Delsarte–Yudin bounds for 47 particles on the sphere S² with the Hertzian repulsion max(0, 1 − r/1.4)^(5/2)

N = 47 classical particles lie on the unit sphere in ℝ³, and r is the chord between two. The energy E sums max(0, 1 − r/1.4)^(5/2) over all 1081 pairs, and E₀ is its minimum. Particles may coincide.

Bounds are rounded outwards (lower ones down, upper ones up). Gaps and the slack on the trial come from the printed bounds.

Write max(0, 1 − r/1.4)^(5/2) as f(t), with t = x·y = 1 − r²/2. The zonal polynomials of S² are P₁ = t, P₂ = (3t² − 1)/2, P₃ = (5t³ − 3t)/2, P₄ = (35t⁴ − 30t² + 3)/8, P₅ = (63t⁵ − 70t³ + 15t)/8, … By the addition theorem, each structure factor S_k = 1 + (2/47) Σ_pairs P_k(t) is a sum of squares. For h = Σ c_k P_k,
E = 1104.5 c₀ − 23.5 h(1) + Σ_pairs (f − h) + 23.5 Σ_(k≥1) c_k S_k,
so E₀ ≥ 1104.5 c₀ − 23.5 h(1) if h ≤ f and c₁, c₂, … ≥ 0. Numerically f = 0.0622 + 0.156 P₁ + 0.181 P₂ + 0.148 P₃ + 0.0967 P₄ + 0.0588 P₅ + 0.0407 P₆ + 0.0324 P₇ + 0.0257 P₈ + … No coefficient with 1 ≤ k ≤ 20 is below −10⁻⁵.

Linear programs find h, and interval arithmetic proves h ≤ f. The dual optimum (uncertified) gives a particle w partners at each contact point t, and its first negative S_k shows the least degree worth trying next. Up to degree 1 nothing beats h = 0 noticeably.
degree | t (w) with w ≥ 0.01 | f(t) | lower bound | next S_k ≤ −0.002 (k ≤ 30) | seconds
2 | −1 (11.5), 0.304 (34.5) | 0, 0.01 | 7.9 | S₃ = −24 | 0.04
3 | −0.587 (22.9), 0.541 (23.1) | 0, 0.056 | 30.3 | S₄ = −16 | 0.05
4 | −1 (5.1), −0.308 (23.5), 0.649 (17.4) | 0, 0, 0.102 | 41.94 | S₅ = −17 | 0.05
5 | −0.785 (12.4), −0.116 (10.4), 0.06 (10.4), 0.734 (12.7) | 0, 0, 6×10⁻⁵, 0.159 | 47.37 | S₆ = −12 | 0.1
7 | −0.866 (7.9), −0.364 (14.8), 0.294 (14.9), 0.807 (8.5) | 0, 0, 0.009, 0.231 | 49.07 | S₈ = −9.7 | 0.07
9 | −0.923 (4.5), −0.628 (8.8), −0.229 (9.2), 0.14 (8.6), 0.52 (8.9), 0.847 (5.9) | 0, 0, 0, 0.001, 0.049, 0.285 | 50.087 | S₁₀ = −2.2 | 0.08
12 | −1 (0.45), …, −0.276 (9.7), 0.143 (9.8), 0.539 (8.6), 0.85 (5.7) | 0, …, 0, 0.001, 0.055, 0.289 | 50.0970 | S₁₅ = −6.8 | 0.2
30 | −0.952 (2.8), …, 0.447 (4.3), 0.572 (5), 0.677 (0.28), 0.851 (5.6) | 0, …, 0.031, 0.067, 0.118, 0.291 | 50.1410 | – | 0.2

The best of 300 descents has, numerically, the point group C2v, 17 kinds of site and the Delaunay coordinations 5 (×12), 6 (×35), with t from −1 to 0.875. Its S_k start 5.2×10⁻⁶, 1.0×10⁻⁵, 8.5×10⁻⁶, 0.00019, 0.0010, 0.0077, 0.00078, 0.024. Its verified energy gives 50.1410 ≤ E₀ ≤ 50.1918. Random positions average 67.26, so the correlation energy (the amount that the upper bound saves) is 17.07. Relative to the correlation energy, the gap is 248% at degree 2, 117% at 3, 48% at 4, 17% at 5, 6.6% at 7, 0.61% at 9, 0.56% at 12 and 0.30% at 30.

A short certificate is exactly
h = 0.059619 + 0.14856 P₁ + 0.16956 P₂ + 0.13312 P₃ + 0.07898 P₄ + 0.03952 P₅ + 0.02063 P₆ + 0.01244 P₇ + 0.00645 P₈ + 0.00197 P₉,
with h ≤ f proved on 37 subintervals. It has h(1) = 0.670849 against f(1) = 1, so E₀ ≥ 50.084. Its slack on the trial is 0.108. From unrounded values, the S_k supply 10.9% of that, including S₆ (3.5%), S₈ (3.4%) and S₉ (2.5%). The table shares out the rest, assigning the trial's pairs to the nearest local minimum of f − h.
t | P₁, P₂, P₃, P₄, P₅, P₆, P₇, P₈, P₉ | f | h | pairs | share of slack
−0.923 | −0.923, 0.778, −0.581, 0.356, −0.126, −0.084, 0.251, −0.361, 0.407 | 0 | −0.000004 | 116 | 8.4%
−0.629 | −0.629, 0.093, 0.321, −0.424, 0.223, 0.096, −0.303, 0.274, −0.055 | 0 | −0.000002 | 200 | 7.7%
−0.229 | −0.229, −0.421, 0.313, 0.19, −0.329, −0.02, 0.291, −0.107, −0.212 | 0 | −4×10⁻⁷ | 190 | 11.1%
0.14 | 0.14, −0.471, −0.203, 0.303, 0.239, −0.191, −0.255, 0.101, 0.253 | 0.001005 | 0.001001 | 208 | 17.2%
0.52 | 0.52, −0.094, −0.428, −0.319, 0.044, 0.308, 0.26, −0.016, −0.247 | 0.049355 | 0.049354 | 228 | 19.6%
0.847 | 0.847, 0.576, 0.249, −0.064, −0.296, −0.406, −0.386, −0.257, −0.068 | 0.284556 | 0.284545 | 139 | 25.1%

The same h gives E₀ ≥ 0.0298095N² − 0.3354245N for every N.
N | lower | upper
45 | 45.270 | 45.372
46 | 47.647 | 47.752
47 | 50.084 | 50.1918
48 | 52.580 | 52.686
49 | 55.136 | 55.255